Bazley's bounds for two charged anyons with statistics parameter 1/5 in a trap

Two anyons in a plane gain the phase exp(iπα), α = 1/5, on exchange, and their wavefunction vanishes at contact. They have H = ½(p₁² + p₂² + r₁² + r₂²) + V in oscillator units, with V = 5/r at distance r. E is the third level with relative angular momentum α and an unexcited centre of mass.

Bounds are rounded outwards (lower ones down, upper ones up). Gaps and other percentages come from the printed numbers.

Write the state as f(r) times the free r^(1/5) exp(−r²/4). On f, H = 11/5 + K + V, and means ⟨…⟩ have the weight r^(7/5) exp(−r²/2). Here Krᵏ = k rᵏ − k(k + 2/5) rᵏ⁻², so Kr² = −24/5 + 2r² and Kr⁴ = −(88/5)r² + 4r⁴. ⟨Krᵏ⟩ = 0 and ⟨r⟩ = μ = √2 Γ(17/10)/Γ(6/5) ≈ 1.399535 give ⟨r²⟩ = 12/5, ⟨r³⟩ = (17/5)μ, ⟨r⁴⟩ = 264/25, ⟨r⁵⟩ = (459/25)μ, ⟨r⁶⟩ = 8448/125, ⟨r⁷⟩ = (16983/125)μ, ⟨r⁸⟩ = 354816/625 and ⟨r⁹⟩ = (798201/625)μ.

K has eigenfunctions f₀ = 1, f₁ = 1 − (5/12)r² and f₂ = 1 − (5/6)r² + (25/264)r⁴, at 0, 2 and 4, and ⟨f₁²⟩ = ⟨1 − (5/6)r² + (25/144)r⁴⟩ = 1 − 2 + 11/6 = 5/6 and ⟨f₂²⟩ = ⟨1 − (5/3)r² + (175/198)r⁴ − (125/792)r⁶ + (625/69696)r⁸⟩ = 1 − 4 + 28/3 − 32/3 + 56/11 = 25/33. If P projects on the first n, Schwarz's inequality gives Bazley's V ≥ P(PV⁻¹P)⁻¹P. K plus this smaller operator is an n × n matrix with all other levels untouched, so its levels are lower bounds. V⁻¹ = r/5 needs
⟨f₀|r|f₀⟩ = ⟨r⟩ = μ
⟨f₀|r|f₁⟩ = ⟨r − (5/12)r³⟩ = μ − (17/12)μ = −(5/12)μ
⟨f₁|r|f₁⟩ = ⟨r − (5/6)r³ + (25/144)r⁵⟩ = μ − (17/6)μ + (51/16)μ = (65/48)μ
⟨f₀|r|f₂⟩ = ⟨r − (5/6)r³ + (25/264)r⁵⟩ = μ − (17/6)μ + (153/88)μ = −(25/264)μ
⟨f₁|r|f₂⟩ = ⟨r − (5/4)r³ + (175/396)r⁵ − (125/3168)r⁷⟩ = μ − (17/4)μ + (357/44)μ − (1887/352)μ = −(175/352)μ
⟨f₂|r|f₂⟩ = ⟨r − (5/3)r³ + (175/198)r⁵ − (125/792)r⁷ + (625/69696)r⁹⟩ = μ − (17/3)μ + (357/22)μ − (1887/88)μ + (88689/7744)μ = (36475/23232)μ.
Normalized, V⁻¹ ≈ [[0.2799, −0.1278, −0.03045], [−0.1278, 0.4548, −0.1751], [−0.03045, −0.1751, 0.5801]], which is inverted before rounding.
For n = 3, inverting and adding K gives [[4.3169, 1.4708, 0.6707], [1.4708, 4.9889, 0.9796], [0.6707, 0.9796, 6.0548]], with third eigenvalue 7.294. Merging all its eigenvalues, 3.141, 4.925 and 7.294, with the untouched 6, 8, … leaves E − 11/5 ≥ 6.000.

Rayleigh–Ritz in the same functions gives upper bounds. Here are the bounds on E − 11/5, with gaps relative to V's shift of this level, about 2.76.
n | lower | upper | gap
3 | 6.000 | 10.321 | 157%
4 | 6.749 | 6.777 | 1.0%
8 | 6.752 | 6.771 | 0.69%
16 | 6.7567 | 6.7659 | 0.33%
32 | 6.7594 | 6.7642 | 0.17%
The last step divides the gap by 0.33/0.17 ≈ 1.9 ≈ 2^0.9, and 75% of the rest is the lower bound's, measured from the middle of the final enclosure. Even functions miss the cusp f′(0)/f(0) = 25/7. Inner projections and Rayleigh–Ritz on 8 powers of r, odd ones included (30 ms), give 6.762995549 ≤ E − 11/5 ≤ 6.762995611. Altogether 8.962995549 ≤ E ≤ 8.962995611.